Moment hierarchy for the spin-1/2 anisotropic XY model on a partly triangle-decorated Union Jack lattice, J = (0.4, 0.4, 1), η = 0.25

Spins 1/2 with Pauli matrices X, Y, Z sit on the infinite Union Jack lattice with an extra site joined to both ends of each bond of one kind. Its 2D cell has four sites (A, B, C1, C2), and A(1,0) is A shifted by (1,0) cells. Each cell's ten bonds form three symmetry classes:
class 1, J₁ = 0.4: A–A(1,0), A–A(0,1) (original bonds, making a connected net)
class 2, J₂ = 0.4: A–C1, A–C1(0,1), A–C2, A–C2(−1,0) (making a connected net)
class 3, J₃ = 1: A–B, A–B(−1,0), A–B(0,−1), A–B(−1,−1) (original bonds, making a connected net)
H = Σ J (XᵢXⱼ + η YᵢYⱼ) counts each bond once, with η = 0.25. Bound the ground-state energy per site, e.

Bounds and proved ranges are rounded outwards (lower ends down, upper ends up). Gaps and percentages come from the printed numbers.

Let x₁, x₂, x₃ be the means of ⟨XX⟩ over each class and y₁, y₂, y₃ those of ⟨YY⟩ over each class. Then e = 0.2 x₁ + 0.4 x₂ + x₃ + 0.05 y₁ + 0.1 y₂ + 0.25 y₃. Squares give a first bound. Products are symmetrized, so that anticommuting strings cancel, and a string outside H is bounded by ±1.
Call A site 0 and A(1,0), A(−1,0), A(0,1), A(0,−1), C1, C2, C1(0,1), C2(−1,0), B, B(−1,0), B(0,−1), B(−1,−1) sites 1 to 12, with T₁ = X₀X₁+X₀X₂+X₀X₃+X₀X₄, T₂ = X₀X₅+X₀X₆+X₀X₇+X₀X₈, T₃ = X₀X₉+X₀X₁₀+X₀X₁₁+X₀X₁₂, T₄ = Y₀Y₁+Y₀Y₂+Y₀Y₃+Y₀Y₄, T₅ = Y₀Y₅+Y₀Y₆+Y₀Y₇+Y₀Y₈ and T₆ = Y₀Y₉+Y₀Y₁₀+Y₀Y₁₁+Y₀Y₁₂. For V = 7.5 + T₂ + 0.7 T₃ + 0.1 T₄ + 0.3 T₅ + 0.3 T₆,
  0 ≤ V² = 56.25 + 15T₂ + 10.5 T₃ + 1.5 T₄ + 4.5 T₅ + 4.5 T₆ + T₂² + 1.4 T₂T₃ + 0.2 T₂T₄ + 0.6 T₂T₅ + 0.6 T₂T₆ + 0.49 T₃² + 0.14 T₃T₄ + 0.42 T₃T₅ + 0.42 T₃T₆ + 0.01 T₄² + 0.06 T₄T₅ + 0.06 T₄T₆ + 0.09 T₅² + 0.18 T₅T₆ + 0.09 T₆².
On average T₂ = 4x₂, T₃ = 4x₃, T₄ = 4y₁, T₅ = 4y₂, T₆ = 4y₃, T₂² ≤ 16, T₂T₃ ≤ 16, T₂T₄ = 0, T₂T₅ ≤ 4, T₂T₆ = 0, T₃² ≤ 16, T₃T₄ = 0, T₃T₅ = 0, T₃T₆ ≤ 4, T₄² ≤ 16, T₄T₅ ≤ 12 + 4y₂, T₄T₆ ≤ 8 + 8y₃, T₅² ≤ 16, T₅T₆ ≤ 16 and T₆² ≤ 16, so 60x₂ + 42x₃ + 6y₁ + 18.24 y₂ + 18.48 y₃ ≥ −113.69.
Call B site 0 and A, A(1,0), A(0,1), A(1,1) sites 1 to 4, with T₁ = X₀X₁+X₀X₂+X₀X₃+X₀X₄ and T₂ = Y₀Y₁+Y₀Y₂+Y₀Y₃+Y₀Y₄. For V = 4 + T₁ + 0.2 T₂,
  0 ≤ V² = 16 + 8T₁ + 1.6 T₂ + T₁² + 0.4 T₁T₂ + 0.04 T₂².
On average T₁ = 4x₃, T₂ = 4y₃, T₁² ≤ 8 + 8x₁, T₁T₂ ≤ 4 and T₂² ≤ 8 + 8y₁, so 8x₁ + 32x₃ + 0.32 y₁ + 6.4 y₃ ≥ −25.92.
Call C1 site 0 and A, A(0,−1) sites 1 to 2, with T₁ = X₀X₁+X₀X₂ and T₂ = Y₀Y₁+Y₀Y₂. For V = 1.9 + T₁,
  0 ≤ V² = 3.61 + 3.8 T₁ + T₁².
On average T₁ = 2x₂ and T₁² = 2 + 2x₁, so 2x₁ + 7.6 x₂ ≥ −5.61.
Multiplying by 0.005482, 0.02323 and 0.007072 and adding gives e ≥ −1.26505 + R, with the remainder R = 0.00002 x₁ + 0.01734 x₂ + 0.0264 x₃ + 0.00968 y₁ + 0.000009 y₂ + 0.00003 y₃ (rounded away from zero). Since x₁ ≥ −1, x₂ ≥ −1, x₃ ≥ −1, y₁ ≥ −1, y₂ ≥ −1 and y₃ ≥ −1, R ≥ −0.05348. So e ≥ −1.3186.

Any state bounds e from above. These repeat a unit along the given cell vectors, perhaps with commuting or disjoint gates on top, so that interval arithmetic can evaluate them on the infinite lattice.
optimized unit | repeated by | e ≤
four unentangled spins | (1,0) (0,1) | −1.2 + 10⁻⁶
four spins with 10 commuting gates exp(−iθSᶻSᶻ), one a bond, in local axes | (1,0) (0,1) | −1.2065
one 16-site cluster | (2,0) (1,−2) | −1.2042
one 16-site cluster joined by two 4-site gates | (2,0) (1,−2) | −1.2059

The matrix ⟨P†Q⟩ over any list of operators is positive semidefinite in every state. A ground state averaged over symmetries keeps its energy, so entries can be equated under translations and 8 point operations, and many vanish or coincide by spin symmetries and time reversal. Optimizing over the remaining entries, or moments, is a semidefinite program, whose dual certificate is verified in interval arithmetic. Lists are centred on A, B and C1, with 1 included, and reach is the sum of an operator's sites' distances from the centre, in bonds. For example, with A, A(1,0), C1, B as sites 0 to 3, the matrix's real part includes
P \ Q | X₀ | X₁ | X₂ | iZ₀Y₂ | iZ₀Y₃
X₀ | 1 | x₁ | x₂ | y₂ | y₃
X₁ | x₁ | 1 | ⟨X₁X₂⟩ | 0 | 0
X₂ | x₂ | ⟨X₁X₂⟩ | 1 | −⟨Z₀Z₂⟩ | 0
iZ₀Y₂ | y₂ | 0 | −⟨Z₀Z₂⟩ | 1 | ⟨Y₂Y₃⟩
iZ₀Y₃ | y₃ | 0 | 0 | ⟨Y₂Y₃⟩ | 1

rung | operators added (how many at each centre) | moments | e ≥ | relative gap to −1.2065 | seconds
1 | X, Y, Z to reach 1 (39+15+9); H's own bond strings to reach 1 (24+8+4) | 42 | −1.2231 | 1.4% | <0.1
2 | X, Y, Z to reach 3 (255+231+171); H's own bond strings to reach 3 (120+88+46) | 759 | −1.2219 | 1.3% | 1
3 | other Pauli strings on bonds to reach 2 (168+56+21) | 1266 | −1.2071 | 0.050% | 3
4 | X, Y, Z to reach 5 (663+639+531); H's own bond strings to reach 4 (176+144+86); other Pauli strings on bonds to reach 4 (616+504+301) | 4464 | −1.2071 | 0.050% | 69

Starting from rung 3's −1.2071, each group of operators is either dropped or extended by one shell, and the extensions' gains were used to choose rung 4:
operators | e ≥ if dropped | next reach (how many) | moments | e ≥ if extended
X, Y, Z | −1.2084 | 4 (435+411+327) | 1500 | −1.2071
H's own bond strings | −1.2072 | 4 (176+144+86) | 1630 | −1.2071
other Pauli strings on bonds | −1.2219 | 3 (420+308+161) | 2535 | −1.2071

Rung 3 raises the −1.3186 worked out above to −1.2071, with a separate certificate that isn't printed. So −1.2071 ≤ e ≤ −1.2065. Minimizing and maximizing a mean under rung 3 and e ≤ −1.2065 bounds it too.
symmetry-averaged mean | rung 4, uncertified | best trial state | proved range
x₁ | 0.990 | 0.991 | 0.982 to 0.995
x₂ | −0.994 | −0.995 | −0.998 to −0.990
x₃ | −0.993 | −0.994 | not run
y₁ | −0.008 | −0.006 | not run
y₂ | −0.027 | −0.025 | not run
y₃ | −0.044 | −0.040 | −0.059 to −0.030
XX on A–C1(1,0) (2 steps) | −0.993 | not run | −0.997 to −0.988
XX on A–A(1,1) (2 steps) | 0.989 | not run | 0.980 to 0.995
XX on A–C1(1,−1) (3 steps) | −0.993 | not run | −0.997 to −0.987
XX on A–C1(2,0) (3 steps) | −0.993 | not run | not run
XX on A–C1(2,−1) (4 steps) | −0.993 | not run | not run

At other values of η, rung 3 and a state with commuting gates, its repeating unit and angles chosen afresh for each row, give these bounds, beside some of the rung's uncertified means:
η | e ≥ | e ≤ | relative gap | y₁ | y₂ | y₃ | XX on A–C1(1,0)
−0.35 | −1.2154 | −1.2138 | 0.13% | 0.03 | 0.04 | 0.07 | −0.98
−0.15 | −1.2027 | −1.2024 | 0.025% | 0.01 | 0.02 | 0.03 | −1.00
0.05 | −1.2003 | −1.2002 | 0.0083% | −0.002 | −0.01 | −0.01 | −1.00
0.45 | −1.2233 | −1.2207 | 0.21% | −0.01 | −0.05 | −0.08 | −0.98
0.65 | −1.2499 | −1.2428 | 0.57% | 0.01 | −0.09 | −0.13 | −0.95
1.05 | −1.3910 | −1.3549 | 2.7% | 0.66 | −0.75 | −0.74 | −0.24